Testing six moments of three qubits

X, Y, Z are Pauli matrices. Does any state have these means?
  (a) ⟨X₁X₂⟩ = 0.4, ⟨X₂X₃⟩ = 0.4, ⟨Z₁X₂⟩ = 0.8, ⟨X₁Z₂X₃⟩ = −0.6, ⟨Y₁Y₂X₃⟩ = −0.8, ⟨Z₁Z₂X₃⟩ = 0.4
  (b) ⟨X₁X₂⟩ = 0.1, ⟨X₂X₃⟩ = 0.8, ⟨Z₁X₂⟩ = −0.3, ⟨X₁Z₂X₃⟩ = 0, ⟨Y₁Y₂X₃⟩ = 0.1, ⟨Z₁Z₂X₃⟩ = 0.7
  (c) ⟨X₁X₂⟩ = −0.3, ⟨X₂X₃⟩ = 0.3, ⟨Z₁X₂⟩ = −0.3, ⟨X₁Z₂X₃⟩ = 0.3, ⟨Y₁Y₂X₃⟩ = 0, ⟨Z₁Z₂X₃⟩ = 0.3
  (d) ⟨X₁X₂⟩ = −0.1, ⟨X₂X₃⟩ = 0.5, ⟨Z₁X₂⟩ = −0.1, ⟨X₁Z₂X₃⟩ = −0.2, ⟨Y₁Y₂X₃⟩ = 0.1, ⟨Z₁Z₂X₃⟩ = 0.9

(a) For A = x₁ + x₂·iY₁Z₂ + x₃·iX₁Y₂ + x₄·iZ₁Y₂ + x₅·X₂X₃ with real x, every state has ⟨A†A⟩ = xᵀMx ≥ 0. Here Mᵢⱼ is the real part of ⟨Oᵢ†Oⱼ⟩, for the operators O in A:
  M₁₁ = 1; M₁₂ = 0; M₁₃ = 0; M₁₄ = 0; M₁₅ = ⟨X₂X₃⟩
  M₂₂ = 1; M₂₃ = −⟨Z₁X₂⟩; M₂₄ = ⟨X₁X₂⟩; M₂₅ = ⟨Y₁Y₂X₃⟩
  M₃₃ = 1; M₃₄ = 0; M₃₅ = −⟨X₁Z₂X₃⟩
  M₄₄ = 1; M₄₅ = −⟨Z₁Z₂X₃⟩
  M₅₅ = 1
With the given numbers, M = [[1, 0, 0, 0, 0.4], [0, 1, −0.8, 0.4, −0.8], [0, −0.8, 1, 0, 0.6], [0, 0.4, 0, 1, −0.4], [0.4, −0.8, 0.6, −0.4, 1]]. No principal 2 × 2 minor is negative. Completing squares,
  5xᵀMx = (1/5)(5x₁ + 2x₅)² + (1/5)(−4x₂ + 5x₃ + 3x₅)² + (1/5)(2x₂ + 5x₄ − 2x₅)² + (2/5)(−x₂ + 2x₅)² + (3/5)x₂².

No square has a negative coefficient, which proves nothing by itself. But the means are those of |↑↑↑⟩ + |↑↓↑⟩ − |↑↓↓⟩ + 2|↓↑↑⟩ − |↓↑↓⟩ − |↓↓↑⟩ + |↓↓↓⟩ (with Z = 1 on ↑), of squared norm 10.

(b) With the given numbers, M = [[1, 0, 0, 0, 0.8], [0, 1, 0.3, 0.1, 0.1], [0, 0.3, 1, 0, 0], [0, 0.1, 0, 1, −0.7], [0.8, 0.1, 0, −0.7, 1]]. Completing squares,
  10xᵀMx = (2/5)(5x₁ + 4x₅)² + (1/10)(3x₂ + 10x₃)² + (1/10)(x₂ + 10x₄ − 7x₅)² + (1/900)(90x₂ + 17x₅)² − (1459/900)x₅².

The squared forms are independent, so a negative coefficient makes xᵀMx negative for some x, and no state has these means. For example, A = 2 + iY₁Z₂ − 2iZ₁Y₂ − 3X₂X₃ demands 18 − 12⟨X₂X₃⟩ − 4⟨X₁X₂⟩ − 6⟨Y₁Y₂X₃⟩ − 12⟨Z₁Z₂X₃⟩ ≥ 0, but 18 − 12·0.8 − 4·0.1 − 6·0.1 − 12·0.7 = −1.

(c) With the given numbers, M = [[1, 0, 0, 0, 0.3], [0, 1, 0.3, −0.3, 0], [0, 0.3, 1, 0, −0.3], [0, −0.3, 0, 1, −0.3], [0.3, 0, −0.3, −0.3, 1]]. Completing squares,
  10xᵀMx = (1/10)(10x₁ + 3x₅)² + (1/10)(10x₂ + 3x₃ − 3x₄)² + (1/910)(91x₃ + 9x₄ − 30x₅)² + (41/455)(10x₄ − 3x₅)² + (73/10)x₅².

The means pass, and are those of |↑↑↑⟩ − 2|↑↑↓⟩ − 2|↑↓↑⟩ + 2|↑↓↓⟩ − |↓↑↑⟩ − |↓↑↓⟩ + |↓↓↑⟩ + 2|↓↓↓⟩, of squared norm 20.

(d) With the given numbers, M = [[1, 0, 0, 0, 0.5], [0, 1, 0.1, −0.1, 0.1], [0, 0.1, 1, 0, 0.2], [0, −0.1, 0, 1, −0.9], [0.5, 0.1, 0.2, −0.9, 1]]. Completing squares,
  10xᵀMx = (5/2)(2x₁ + x₅)² + (1/10)(x₂ + 10x₃ + 2x₅)² + (1/10)(−x₂ + 10x₄ − 9x₅)² + (1/980)(98x₂ − x₅)² − (981/980)x₅².

No state has these means: A = 1 − 2iZ₁Y₂ − 2X₂X₃ demands 9 − 4⟨X₂X₃⟩ − 8⟨Z₁Z₂X₃⟩ ≥ 0, but 9 − 4·0.5 − 8·0.9 = −0.2.